Josephson-coupled rotors on an open chain of three sites

Each site has an angle θᵢ of period 2π, with Lᵢ = −i∂/∂θᵢ and θᵢⱼ = θᵢ − θⱼ. Enclose the lowest eigenvalue E₀ of
  (a) H = 3L₁² + L₂² + 3L₃² − 6 cos θ₁₂ − 6 cos θ₂₃
  (b) H = L₁² + 3L₂² + L₃² − 30 cos θ₁₂ − 30 cos θ₂₃
  (c) H = 3L₁² + L₂² + 3L₃² − 16 cos θ₁₂ − 16 cos θ₂₃
  (d) H = 3L₁² + 2L₂² + L₃² − 8 cos θ₁₂ − 16 cos θ₂₃

Bounds are rounded outwards (lower ones down, upper ones up). Percentages come from the rounded numbers as printed.

(a) For positive ψ, the least value of Hψ/ψ is a lower bound (Barta). Take ln ψ = (1/2) cos θ₁₂ + (1/2) cos θ₂₃. With aᵢⱼ for its coefficients and sᵢ = Σⱼ aᵢⱼ, Lᵢ²ψ/ψ = Σⱼ aᵢⱼ cos θᵢⱼ − (Σⱼ aᵢⱼ sin θᵢⱼ)², and by Cauchy–Schwarz the square is at most sᵢΣⱼ aᵢⱼ sin²θᵢⱼ. The sites have s = 1/2, 1, 1/2. For H = Σ CᵢLᵢ² − Σ Jᵢⱼ cos θᵢⱼ, a bond with cosine c then contributes at least −aᵢⱼ(Cᵢsᵢ + Cⱼsⱼ)(1 − c²) − [Jᵢⱼ − aᵢⱼ(Cᵢ + Cⱼ)]c:
  1–2, 2–3: −(5/4)(1 − c²) − 4c ≥ −4, at c = 1
Adding the minima, E₀ ≥ −8.

For an upper bound, take cos²(θ₁₂/2) cos²(θ₂₃/2). These bonds form a tree, so their angles are independent. A power n has ⟨cos θ⟩ = n/(n + 1), and adds n²/(8n − 4) to ⟨L²⟩ at each end. So ⟨H⟩ = 4·(1/3) + 4·(1/3) − 6·(2/3) − 6·(2/3) = −16/3 ≤ −5.3333.

Hence −8 ≤ E₀ ≤ −5.3333, a gap of 40% of the trial energy's height above the classical minimum (12 − 5.3333 = 6.6667). Numerically (uncertified) E₀ ≈ −5.7072, so the lower bound has 86% of the slack.

(b) Take ln ψ = (3/2) cos θ₁₂ + (3/2) cos θ₂₃. The sites have s = 3/2, 3, 3/2. The bonds give
  1–2, 2–3: −(63/4)(1 − c²) − 24c ≥ −697/28, at c = 16/21
Adding the minima, E₀ ≥ −697/14 ≥ −49.7858.

For an upper bound, take cos⁶(θ₁₂/2) cos⁶(θ₂₃/2). So ⟨H⟩ = 4·(9/11) + 4·(9/11) − 30·(6/7) − 30·(6/7) = −3456/77 ≤ −44.8831.

Hence −49.7858 ≤ E₀ ≤ −44.8831, a gap of 32% of the trial energy's height above the classical minimum (60 − 44.8831 = 15.1169). Numerically E₀ ≈ −46.3083, so the lower bound has 71% of the slack.

(c) Take ln ψ = cos θ₁₂ + cos θ₂₃. The sites have s = 1, 2, 1. The bonds give
  1–2, 2–3: −5(1 − c²) − 12c ≥ −12, at c = 1
Adding the minima, E₀ ≥ −24.

For an upper bound, take cos⁴(θ₁₂/2) cos⁴(θ₂₃/2). So ⟨H⟩ = 4·(4/7) + 4·(4/7) − 16·(4/5) − 16·(4/5) = −736/35 ≤ −21.0285.

Hence −24 ≤ E₀ ≤ −21.0285, a gap of 27% of the trial energy's height above the classical minimum (32 − 21.0285 = 10.9715). Numerically E₀ ≈ −21.2946, so the lower bound has 91% of the slack.

(d) Take ln ψ = (1/2) cos θ₁₂ + (3/2) cos θ₂₃. The sites have s = 1/2, 2, 3/2. The bonds give
  1–2: −(11/4)(1 − c²) − (11/2)c ≥ −11/2, at c = 1
  2–3: −(33/4)(1 − c²) − (23/2)c ≥ −809/66, at c = 23/33
Adding the minima, E₀ ≥ −586/33 ≥ −17.7576.

For an upper bound, take cos²(θ₁₂/2) cos⁶(θ₂₃/2). So ⟨H⟩ = 5·(1/3) + 3·(9/11) − 8·(2/3) − 16·(6/7) = −3448/231 ≤ −14.9264.

Hence −17.7576 ≤ E₀ ≤ −14.9264, a gap of 31% of the trial energy's height above the classical minimum (24 − 14.9264 = 9.0736). Numerically E₀ ≈ −15.4751, so the lower bound has 81% of the slack.